Sturmian bounds for H₆⁵⁺ as a piece of the triangular lattice

Nuclei 1–6, each of charge 1, are fixed in the xy plane at (0,2), (1,1), (2,0), (2,2), (3,1) and (4,2), with x in units of 0.75 and y in units of 0.75√3. An electron in ℝ³, at distances r₁, …, r₆ from them, has H = −½Δ − 1/r₁ − … − 1/r₆ in atomic units. We enclose its ground energy E.

Bounds are rounded outwards (lower ones down, upper ones up), and the ratios Mv/v up for E's lower bound and down for its upper one. Gaps and percentages of −E come from the printed bounds.

The point group D₃h makes the sites within {1,3,6} and {2,4,5} equivalent. The table gives the distances Rᵢⱼ, the potential of the other charges Zⱼ, and ⟨H⟩ (rounded up) in each nucleus's own 1s orbital. Distances, overlaps and matrices are shown rounded, but used unrounded.
site | to 1 | to 2 | to 3 | to 4 | to 5 | to 6 | Σ Zⱼ/Rᵢⱼ | 1s energy
1 | 0 | 1.5 | 3 | 1.5 | 2.60 | 3 | 2.38 | −2.70
2 | 1.5 | 0 | 1.5 | 1.5 | 1.5 | 2.60 | 3.05 | −3.21
Site 2 gives E ≤ −3.21, and merging all 6 units of charge gives E ≥ −18.

In the inner product of −½Δ + k²/2, k/rᵢ = Σₙ Pᵢₙ/n, where Pᵢₙ projects on the n² Sturmians of shell n about site i (hydrogen orbitals, all with exponent k). So H ≥ −k²/2 exactly when K = Σ ZᵢPᵢₙ/n is at most k (Birman–Schwinger). Past shell N, replacing 1/n by 1/(N+1) raises K and gives a lower bound on E, while replacing it by 0 gives an upper bound. As Σₙ Pᵢₙ = 1, either leaves a finite matrix.

For N = 1, K ≤ 3 + ½Σ ZᵢPᵢ₁, and that sum's nonzero eigenvalues are those of Mᵢⱼ = S(Rᵢⱼ)Zⱼ, with the overlap S(R) = (1+kR)e^(−kR). For a positive v, the top one lies between the least and greatest (Mv)ᵢ/vᵢ (Collatz–Wielandt). At k = 3.6, S(1.5) = 0.029, S(2.60) = 0.00090 and the rest are under 0.0005. Here are M, with its columns summed over equivalent sites, and a v:
M | 1,3,6 | 2,4,5 | v | Mv/v
1 | 1.000 | 0.059 | 1 | 1.060
2 | 0.059 | 1.058 | 1 | 1.117
So K ≤ 3 + 1.117/2 ≤ 3.6, and E ≥ −6.48.
For the upper bound, K ≥ Σ ZᵢPᵢ₁. At k = 1.8, S(1.5) = 0.249, S(2.60) = 0.053 and S(3) = 0.029. Here are M, with its columns summed over equivalent sites, and a v:
M | 1,3,6 | 2,4,5 | v | Mv/v
1 | 1.058 | 0.550 | 2 | 1.883
2 | 0.550 | 1.497 | 3 | 1.864
So K reaches 1.864 ≥ 1.8, and E ≤ −1.62.

For N = 2, K ≤ 2 + Σ Zᵢ(2Pᵢ₁/3 + Pᵢ₂/6). The ground state is positive, hence symmetric, which leaves 6 functions: the 1s, the 2s and the 2p that points away from the centroid, each summed over equivalent sites and divided by the root of their number. With w = kR, overlaps along a bond are e^(−w) times −2w²/3 (1s, 2s), 1+w−2w²/3+w³/3 (2s, 2s), 2w(1+w)/3 (1s, facing 2p), w(1+w−w²)/3 (2s, facing 2p), 1+w−w³/3 (parallel 2pσ) and 1+w+w²/3 (2pπ). At k = 2.95, let G be the Gram matrix, and d be 2.95 − 2 divided by 2Zᵢ/3 or Zᵢ/6. Then G ≤ diag(d) proves K ≤ k.
G | 1s on 1,3,6 | 2s on 1,3,6 | 2p on 1,3,6 | 1s on 2,4,5 | 2s on 2,4,5 | 2p on 2,4,5 | d
1s on 1,3,6 | 1.003 | −0.015 | −0.014 | 0.134 | −0.331 | −0.021 | 1.425
2s on 1,3,6 | −0.015 | 1.054 | 0.050 | −0.331 | 0.565 | 0.060 | 5.7
2p on 1,3,6 | −0.014 | 0.050 | 1.050 | −0.353 | 0.493 | 0.209 | 5.7
1s on 2,4,5 | 0.134 | −0.331 | −0.353 | 1.130 | −0.313 | −0.332 | 1.425
2s on 2,4,5 | −0.331 | 0.565 | 0.493 | −0.313 | 1.509 | 0.433 | 5.7
2p on 2,4,5 | −0.021 | 0.060 | 0.209 | −0.332 | 0.433 | 1.493 | 5.7
diag(d) − G has the positive pivots 0.422, 4.65, 4.65, 0.200, 2.56 and 2.81, so E ≥ −4.35125.

More shells, with k tuned, give these bounds in interval arithmetic. Only functions invariant under D₃h are needed, as the ground state is positive.
N | functions | tail 6/(N+1) | lower | upper | gap/(−E) | time
1 | 2 | 3 | −6.31 | −1.68 | 122% | 30 ms
2 | 6 | 2 | −4.26 | −2.61 | 44% | 20 ms
3 | 14 | 3/2 | −3.90 | −3.31 | 16% | 20 ms
4 | 26 | 6/5 | −3.83 | −3.65 | 4.7% | 20 ms
6 | 68 | 6/7 | −3.802 | −3.772 | 0.79% | 30 ms
8 | 140 | 2/3 | −3.797 | −3.783 | 0.37% | 50 ms
12 | 406 | 6/13 | −3.7930 | −3.7887 | 0.11% | 0.2 s
16 | 888 | 6/17 | −3.7922 | −3.7903 | 0.050% | 1.3 s
20 | 1650 | 2/7 | −3.79187 | −3.79090 | 0.026% | 4.8 s
From N = 12 to 20 the gap falls like N^−2.9. The upper bound passes site 2's −3.21 by N = 3. An uncertified Ritz calculation in 294 Gaussians gives −3.79146.

A cut only misprices the weight beyond it. Here, uncertified, are the N = 20 trial state's weights ⟨Pᵢₙ⟩ in percent, the Gaussians' ⟨1/rᵢ⟩ = −∂E/∂Zᵢ, and the same derivative of the N = 2 lower bound.
site | n=1 | 2 | 3 | 4 | 5 | n>5 | ⟨1/rᵢ⟩ | at N=2
1 | 5.3 | 17.5 | 33.1 | 28.2 | 10.5 | 5.4 | 0.599 | 0.898
2 | 27.7 | 36.8 | 25.8 | 6.9 | 1.2 | 1.6 | 0.975 | 1.24
So ⟨−½Δ⟩ ≈ −3.791 + 3×0.599 + 3×0.975 ≈ 0.93. Cutting only some sites from 16 shells to 2 drops the lower bound from −3.793 to −4.091 for {1,3,6} (7.9% of −E) and −3.864 for {2,4,5} (1.9%).

Multiplying every length by t, at N = 16, with the nuclear repulsion U ≥ 8.154/t:
t | E | gap/(−E) | E + U at least
0.25 | [−9.3671, −9.3659] | 0.013% | 23.2
0.5 | [−6.2034, −6.2020] | 0.023% | 10.1
0.75 | [−4.6885, −4.6868] | 0.036% | 6.18
1 | [−3.7922, −3.7903] | 0.050% | 4.36
1.25 | [−3.1973, −3.1951] | 0.069% | 3.32
1.5 | [−2.7727, −2.7701] | 0.094% | 2.66
2 | [−2.2071, −2.2032] | 0.18% | 1.86
E rises with t (Lieb–Simon), so each row's lower bound holds out to the next, starting from −18 at t = 0. That keeps E + U above hydrogen's −0.5 for all t ≤ 2.